Weighted clusters for the spin-3/2 Heisenberg model on a four-coordinated hexagonal net, J = (0.2, 1)

Spins 3/2 sit on an infinite four-coordinated hexagonal net. Its 3D cell has six sites (A1 to A6), and A5(0,0,−1) is A5 shifted by (0,0,−1) cells. Each cell's twelve bonds form two symmetry classes:
class 1, J₁ = 0.2: A1–A2, A1–A5, A2–A5(0,0,−1), A3–A4, A3–A6, A4–A6(0,0,1) (making chains)
class 2, J₂ = 1: A1–A4(−1,0,0), A1–A4(−1,0,−1), A2–A3, A2–A3(0,0,−1), A5–A6(0,1,0), A5–A6(0,1,1) (making chains)
H = Σ J Sᵢ·Sⱼ counts each bond once, with ħ = 1. Bound the ground-state energy per site, e.

Bounds are rounded outwards (lower ones down, upper ones up), and a tiny safety margin can shift even round values. Unless stated otherwise, gaps and percentages come from the printed numbers.

Let c₁, c₂ be the means of ⟨S·S⟩ over each class. Then e = 0.2 c₁ + c₂. Adding angular momenta shows 2c₂ ≥ −6 on a two-arm star (A1, A4(−1,0,0), A4(−1,0,−1)) and c₁ + 2c₂ ≥ −33/4 on a three-arm star (A1, A2, A4(−1,0,0), A4(−1,0,−1)). Multiplying by 0.3 and 0.2 and summing gives e ≥ −3.4500.

Any state bounds e from above. These repeat a unit along the given cell vectors, perhaps with commuting or disjoint gates on top, so that interval arithmetic can evaluate them on the infinite lattice.
optimized unit | repeated by | e ≤
six unentangled spins | (1,0,0) (0,1,0) (0,0,1) | −2.475 + 10⁻⁶
six spins with 12 commuting gates exp(−iθSᶻSᶻ), one a bond, in local axes | (1,0,0) (0,1,0) (0,0,1) | −2.8503
three 8-site clusters | (1,1,−2) (1,0,1) (0,1,1) | −2.8708
three 8-site clusters joined by three 2-site gates | (1,1,−2) (1,0,1) (0,1,1) | −2.9356

For Anderson's cluster bound, spread one cell's total couplings, 1.2 for c₁ and 6 for c₂, over the matching terms in a cluster, to make an operator W. Averaged over its symmetry copies, ⟨W⟩ = 6e in the ground state, so e ≥ λ/6 for its lowest eigenvalue λ. The weights can be tuned, and other terms added with weights that cancel over equivalent places, since neither changes that average. These are four of 25 clusters tried with tuned weights, each the best trade-off of bound and simplicity in its size range, except III, picked as a weaker contrast:
I, A1 with two of its four neighbours and two further sites: A1, A4(−1,0,0), A4(−1,0,−1), A3(−1,0,0), A6(−1,0,0)
II, a class-2 bond with four of its six neighbours: A1, A4(−1,0,0), A1(0,0,1), A4(−1,0,−1), A5, A3(−1,0,0)
III, a class-2 bond with two of its six neighbours and two further sites: A1, A4(−1,0,0), A1(0,0,1), A4(−1,0,−1), A2(0,0,1), A6(−1,0,0)
IV, A1 with two of its four neighbours and four further sites: A1, A4(−1,0,0), A4(−1,0,−1), A3(−1,0,0), A6(−1,0,0), A1(0,0,1), A1(0,0,−1)

The table has certified lower bounds on e, with the number of free weights in brackets. The gap is from a row's best bound to the best trial state's energy, relative to that energy's magnitude, 2.9356.
cluster | sites | bonds by class | equal weights | tuned weights | added pair terms | added four-site terms | gap | seconds
I | 5 | 3+2 | −3.3454 | −3.3300 (1) | −3.3240 (2) | none free | 13% | 0.1
II | 6 | 2+3 | −3.3959 | −3.3532 (1) | −3.3532 (2) | none free | 14% | 0.2
III | 6 | 2+3 | −3.4883 | −3.4787 (1) | −3.4787 (2) | none free | 19% | 0.2
IV | 7 | 3+4 | −3.2122 | −3.1397 (2) | −3.1163 (6) | not run | 6.2% | 2
On IV, tuned weights close 26% of the gap from −3.2122 and added pair terms 8.5%. The 5 sites of I beat the 6 of III by 0.1547.

Number the sites of IV from 1 to 7. Each row's terms share its weight evenly.
for | terms | equal weight | mean in a ground state of that W | tuned weight
c₁ | 2–4, 3–5 | 0.8 | −1.067 | 0.95
c₁ | 4–5 | 0.4 | −2.726 | 0.25
c₂ | 1–2, 1–3 | 3 | −2.683 | 3.94
c₂ | 2–6, 3–7 | 3 | −3.094 | 2.06
Equal weights let c₂ be −3.094 on 2–6 but −2.683 on the equivalent 1–2. Tuning gives these two terms the weights 1.0 and 2.0, and both means become −2.838 in a mixture of the tuned W's lowest states. For total Sᶻ = 3/2, 5/2, 7/2, 9/2, 11/2, W's lowest levels are −18.8408, −18.8408, −18.8408, −18.5889, −15.6293, and no other sector goes below the least of them. With these rounded weights, interval Cholesky factorization proves W ≥ −18.8409, so e ≥ −3.1402. The table's −3.1397 comes from a separate certificate, with the weights tuned to seven decimals.

That optimum still tells apart operators that the lattice makes equivalent. Added terms equalize the sets (a) and (b) in turn, each the best of up to four tried, using two of the four further free weights.
set | added terms | mean just before its turn | weight
(a) | S·S on 1–6, 1–7 | 2.026 | 1.665
(a) | S·S on 2–3 | 1.923 | −1.665
(b) | (S·S)² on 2–4, 3–5 | 5.530 | 0.018
(b) | (S·S)² on 4–5 | 3.031 | −0.018
The four earlier weights are now 1.005, 0.195, 2.692, 3.308. With this rounding, W ≥ −18.7019, so e ≥ −3.1170, a gain of 0.0232. With unrounded weights, the two steps bring 69% and 31% of the gain. The table's −3.1163 comes from a separate certificate, with all six free weights tuned to seven decimals.

The best lower bound is the table's entry for IV with added pair terms, whose certificate isn't printed. So −3.1163 ≤ e ≤ −2.9356, which is 0.4606 to 0.6413 below the unentangled state's −2.475.
uncertified mean | optimum of cluster IV | best trial state | difference × coefficient in e
c₁ | −1.3482 | −0.7790 | 0.1138
c₂ | −2.8466 | −2.7798 | 0.0668
The last column adds up to 0.1806, which differs from cluster IV's gap of 0.1807 owing to rounding.

Retuning cluster I, without added terms, at other values of J₁ gives these bounds, beside its uncertified means:
J₁ | e ≥ | c₁ | c₂
−0.4 | −3.7648 | 2.05 | −2.95
−0.2 | −3.3657 | 1.93 | −2.98
0 | −3.0001 | −0.42 | −3.00
0.4 | −3.7081 | −1.98 | −2.91
0.6 | −4.1199 | −2.13 | −2.84
1 | −5.0120 | −2.32 | −2.69
Used as a trial state at another J₁, the original ground state has energy e + (c₁)(J₁ − 0.2), which can't be below that row's bound. Since e ≤ −2.9356, J₁ = 1 gives c₁ ≥ (−5.0120 + 2.9356)/0.8 ≥ −2.596 and J₁ = 0 gives c₁ ≤ (−3.0001 + 2.9356)/(−0.2) ≤ 0.323.